Closed-form bounds for a C₁₂H₁₂ hydrocarbon with one square in the Hubbard model

The molecule is C₁₂H₁₂, with the SMILES C=CC=C(C=C)C=CC1=CC=C1. Its 12 carbons, numbered in that order, have one π orbital each, and the 12 bonds are 1–2–3–4–5–6, 7–8–9–10–11–12, 4–7 and 9–12. The Hamiltonian is H = −t Σ hᵢⱼ + U Σ nᵢ↑nᵢ↓, where hᵢⱼ = Σσ (c†ᵢσ cⱼσ + h.c.) hops along a bond. Here t = 1 and U = 2.4, so energies are in units of t.

We bracket E₀, the lowest energy of this finite lattice model with 12 π electrons, from the bond graph and its spectrum. Working figures are rounded, while bounds come from interval arithmetic.

Bounds are rounded outwards (lower ones down, upper ones up), and working figures to the nearest. Gaps and percentages come from the printed bounds, and a percentage after “at least” is rounded down.

The graph is bipartite, with the six atoms 1, 3, 5, 7, 9 and 11 on one sublattice and six on the other, so by Lieb's theorem the ground state has spin 0. Its adjacency matrix A has two zero eigenvalues, and the others are ±x, where y = x² solves y⁵ − 12y⁴ + 50y³ − 86y² + 58y − 10 = 0. So x = 2.2187, 1.9772, 1.3254, 1.0750 and 0.5060. Dropping the repulsion gives E₀ ≥ −2Σx ≥ −14.205.

Langer and Mattis's bound splits H − 7.2 by spin, into two copies of Tσ + 0.6Σsᵢ(nᵢσ − ½), where Tσ is one spin's hopping and sᵢ = 2nᵢ,−σ − 1 = ±1 is conserved. With s the diagonal matrix of those signs, each is at least −½tr√(A² + 0.36 − 0.6(As + sA)). Changing sign on one sublattice reverses only the last term, so by concavity it can be dropped:
E₀ ≥ 7.2 − tr√(A² + 0.36) ≈ 7.2 − 2(2.2984 + 2.0662 + 1.4549 + 1.2311 + 0.7849) − 2×0.6 = −9.6710, and the certified bound is E₀ ≥ −9.671.

Counting closed walks avoids the eigenvalues. From tr A² = 24, Jensen's inequality gives E₀ ≥ 7.2 − 12√(2 + 0.36) ≥ −11.235. The graph has 12 bonds, 14 two-bond paths, 16 three-bond paths, two three-armed stars, one 4-cycle and one tailed 4-cycle, so tr A⁴ = 2×12 + 4×14 + 8×1 = 88 and tr A⁶ = 2×12 + 12×14 + 6×16 + 12×2 + 48×1 + 12×1 = 372. The Gauss rule with these moments of y = x² has nodes at the roots of 30y² − 147y + 74, 0.5696 and 4.3304, with weights 7.4359 and 4.5641. It can only overestimate √(y + 0.36), whose fourth derivative is negative, so E₀ ≥ −9.855, which recovers 88% of the 1.564 that Jensen lost.

For upper bounds, let the two spins fill the negative levels of −A with opposite staggered potentials ±Δ. At Δ = 0.7, with ω = √(x² + Δ²), each eigenvalue ±x contributes −x²/ω to the hopping energy and Δ/ω to the total staggered moment.

x | eigenvalues | ω | x²/ω | Δ/ω
2.2187 | 2 | 2.3265 | 2.1159 | 0.3009
1.9772 | 2 | 2.0975 | 1.8638 | 0.3337
1.3254 | 2 | 1.4989 | 1.1720 | 0.4670
1.0750 | 2 | 1.2828 | 0.9009 | 0.5457
0.5060 | 2 | 0.8637 | 0.2964 | 0.8105
0.0000 | 2 | 0.7000 | 0.0000 | 1.0000

The hopping energy is −12.6980, and the moment per atom is m = 0.57630. Each atom's double occupancy is (1 − mᵢ²)/4, and uneven moments only lower the total, so this spin-density wave's repulsion is at most 7.2(1 − m²) ≈ 4.8087, and E₀ ≤ −7.889. A self-consistent unrestricted determinant reaches −7.945, with |n↑ − n↓| = 0.69 (10, 12), 0.68 (1), 0.64 (6), 0.63 (11), 0.54 (3), 0.51 (7), 0.50 (9), 0.47 (8), 0.46 (5), 0.44 (2) and 0.39 (4) on the atoms in brackets.

A product of singlets puts the two-electron ground state on 1–2, 3–4, 5–6, 7–8, 9–12 and 10–11 (1.2 − √5.44 = −1.1324 each). The other six bonds average to zero, so E₀ ≤ −6.794.

With the unrestricted determinant, −9.671 ≤ E₀ ≤ −7.945, a gap of 22% of that state's binding energy from separate atoms. A Lanczos vector over 853,776 determinants reaches −8.839, so at least 51% of that gap is on the upper side. Redoing the closed-form constructions at other U gives:

U | E₀ ≥ | ≤ spin-density wave | ≤ product of singlets | gap to the best of these
0.5 | −13.026 | −12.755 | −10.593 | 2.1%
1 | −11.985 | −11.335 | −9.369 | 5.7%
2 | −10.255 | −8.754 | −7.416 | 17%
4 | −7.798 | −5.444 | −4.970 | 43%
8 | −5.065 | −2.923 | −2.832 | 73%
16 | −2.848 | −1.490 | −1.477 | 91%